Order of two Bloch levels at Γ in a simple cubic lattice with space group P4₂32

A particle in the infinite continuum has H = −∇² + V, with

V = −1.5 C₁ − 3 C₂
C₁ = cos 2x cos y − cos 2x cos z + cyclic
C₂ = sin 2x sin 2y sin z + cyclic

Lengths are in units of a/2π and energies of (2πħ/a)²/2m, for a cube of side a. Reciprocal vectors G = (h, j, l) have integer entries, and |G|² = h² + j² + l².

At Bloch vector k = (0, 0, 0), sector A is even under (x, y, z) → (−z + π, −y + π, −x + π), and odd under (−x, −y, z). Sector B is odd under (−x + π, −z + π, −y + π) and (−z + π, y + π, x + π). Bound their lowest levels, E_A and E_B, and Δ = E_B − E_A. “+ cyclic” adds the two images, under x → y → z → x, of all the terms before it in its sum.

Bounds are rounded outwards (lower ones down, upper ones up), and each term in a sum's upper bound is rounded up. Percentages, and bounds on Δ for this V, come from the printed numbers.

Term by term V ≥ −(1.5×6 + 3×3) = −18, and subdividing the cell proves V ≥ v = −6.7.

Sector A has symmetrized waves of kinetic energy 1, 2, 2, …, of which nine are needed.

function | kinetic energy t | mean square
f₁ = sin y | 1 | 1/2
f₂ = cos x sin y − sin y cos z | 2 | 1/2
f₃ = sin 2x cos y sin z + sin x cos y sin 2z | 6 | 1/4
f₄ = cos 2x sin y cos z − cos x sin y cos 2z | 6 | 1/4
f₅ = cos 2x sin 2y − sin 2y cos 2z | 8 | 1/2
f₆ = sin 2x sin 2z | 8 | 1/4
f₇ = cos x sin 3y − sin 3y cos z | 10 | 1/2
f₈ = sin 2x cos 2y sin 2z | 12 | 1/8
f₉ = sin 2x cos 3y sin z + sin x cos 3y sin 2z | 14 | 1/4

C₁f₁ = (1/2) f₂ − f₄ + (1/2) f₅ − (1/2) f₇
C₂f₁ = (1/2) f₃ + (1/2) f₆ − (1/2) f₈ − (1/2) f₉
Vf₁ = −0.75 f₂ − 1.5 f₃ + 1.5 f₄ − 0.75 f₅ − 1.5 f₆ + 0.75 f₇ + 1.5 f₈ + 1.5 f₉

So f₁ has energy θ = 1, and squared couplings (after normalization) w₂ = 0.75² = 0.5625, w₃ = 1.5²/2 = 1.125, w₄ = 1.5²/2 = 1.125, w₅ = 0.75² = 0.5625, w₆ = 1.5²/2 = 1.125, w₇ = 0.75² = 0.5625, w₈ = 1.5²/4 = 0.5625 and w₉ = 1.5²/2 = 1.125. Orthogonal to f₁, H ≥ t + v ≥ 2 − 6.7 = −4.7. By the Schur complement, any E below −4.7 with Σ w/(t + v − E) ≤ θ − E is a lower bound. At E = −4.82 the sum is 0.5625/0.12 + 2.25/4.12 + 1.6875/6.12 + 0.5625/8.12 + 0.5625/10.12 + 1.125/12.12 ≤ 4.688 + 0.547 + 0.276 + 0.070 + 0.056 + 0.093 = 5.730, and θ − E = 5.82, so E_A ≥ −4.82. Temple's inequality gives nothing from f₁, since −4.7, the bound on the sector's second level, doesn't exceed θ. V averages 0 in f₂, so f₁ + u f₂ has energy (1 − 1.5 u + 2 u²)/(1 + u²), and u = 0.54 gives E_A ≤ 0.60.

Sector B starts at t = 1, 3, 5, …, of which five are needed.

function | t | mean square
g₁ = cos x + cos y + cos z | 1 | 3/2
g₂ = sin 2x sin y sin z + cyclic | 6 | 3/8
g₃ = cos 3x cos y − cos 3x cos z + cyclic | 10 | 3/2
g₄ = sin 2x sin 2y sin 2z | 12 | 1/8
g₅ = sin 3x sin 2y sin z + sin 3x sin y sin 2z + cyclic | 14 | 3/4

C₁g₁ = (1/2) g₃
C₂g₁ = g₂ + (3/2) g₄ + (1/2) g₅
Vg₁ = −3 g₂ − 0.75 g₃ − 4.5 g₄ − 1.5 g₅

Here θ = 1, and w₂ = 3²/4 = 2.25, w₃ = 0.75² = 0.5625, w₄ = 4.5²/12 = 1.6875 and w₅ = 1.5²/2 = 1.125. E must stay below 3 − 6.7 = −3.7. At E = −3.71 the sum is 2.25/3.01 + 0.5625/7.01 + 1.6875/9.01 + 1.125/11.01 ≤ 0.748 + 0.081 + 0.188 + 0.103 = 1.120, and θ − E = 4.71, so E_B ≥ −3.71. Temple fails, as −3.7 ≤ θ. V averages 0 in g₂, so g₁ + u g₂ has energy (1 − 1.5 u + 1.5 u²)/(1 + 0.25 u²), and u = 0.55 gives E_B ≤ 0.59.

So far −4.31 ≤ Δ ≤ 5.41, which leaves the order open. Now let P project on a sector's n functions of least kinetic energy, listed above or not. Ritz's upper bound ignores the rest. Schur's lower bound keeps the couplings to them, but lowers V to −6.7 among them. Aronszajn's lowers W = V + 6.7 ≥ 0 to WP(PWP)⁻¹PW, and also bounds the second level, which Temple's inequality needs.

sector | n | Ritz (upper) | Schur | Aronszajn | Temple | (upper − best lower)/splitting | time
A | 1 | 1.00 | −4.82 | −4.72 | no bound | 728% | 4 ms
A | 3 | 0.60 | −4.21 | −3.77 | no bound | 556% | 4 ms
A | 7 | 0.15 | −2.10 | −1.65 | no bound | 229% | 5 ms
A | 16 | −0.28 | −0.83 | −0.75 | −4.96 | 60% | 6 ms
A | 38 | −0.542 | −0.575 | −0.573 | −0.966 | 3.9% | 11 ms
A | 87 | −0.5636 | −0.5654 | −0.5654 | −0.6050 | 0.23% | 29 ms
A | 195 | −0.565083 | −0.565098 | −0.565098 | −0.565685 | 0.0019% | 0.1 s
B | 1 | 1.00 | −3.71 | −3.71 | no bound | 600% | 4 ms
B | 3 | 1.00 | −1.83 | −1.42 | −97.23 | 308% | 4 ms
B | 7 | 0.50 | −0.04 | 0.02 | −1.34 | 61% | 4 ms
B | 16 | 0.234 | 0.216 | 0.217 | 0.083 | 2.2% | 5 ms
B | 37 | 0.2214 | 0.2202 | 0.2202 | 0.2046 | 0.15% | 8 ms
B | 83 | 0.2203847 | 0.2203769 | 0.2203770 | 0.2201853 | 0.00098% | 19 ms

Hence 0.7854600 ≤ Δ ≤ 0.7854827, and A is lower. Among all the levels at this k (uncertified), E_A is shared by bands 4 to 6 and E_B is band 7.

First-order perturbation theory gives Δ = 0, missing the splitting. Second order gives 1 − 0.5625/1 − 2.25/5 − 1.6875/7 − 0.5625/9 − 0.5625/11 − 1.125/13 ≈ −0.454 for A, which is provably too high, by about 14% of |Δ|. For B it gives 1 − 2.25/5 − 0.5625/9 − 1.6875/11 − 1.125/13 ≈ 0.248, which is provably too high, by about 3.5% of |Δ|.

By Hellmann–Feynman, ⟨C⟩ is a level's slope in that term's amplitude. Every term has mean 0 in f₁ and g₁. The means in the converged states are uncertified, and the last column is proved.

term | mean in state A | in state B | Δ without the term
C₁ | 1.65 | 0.05 | [−0.153, −0.152]
C₂ | 0.16 | 0.51 | [1.26, 1.27]

Removing C₁ reverses the order.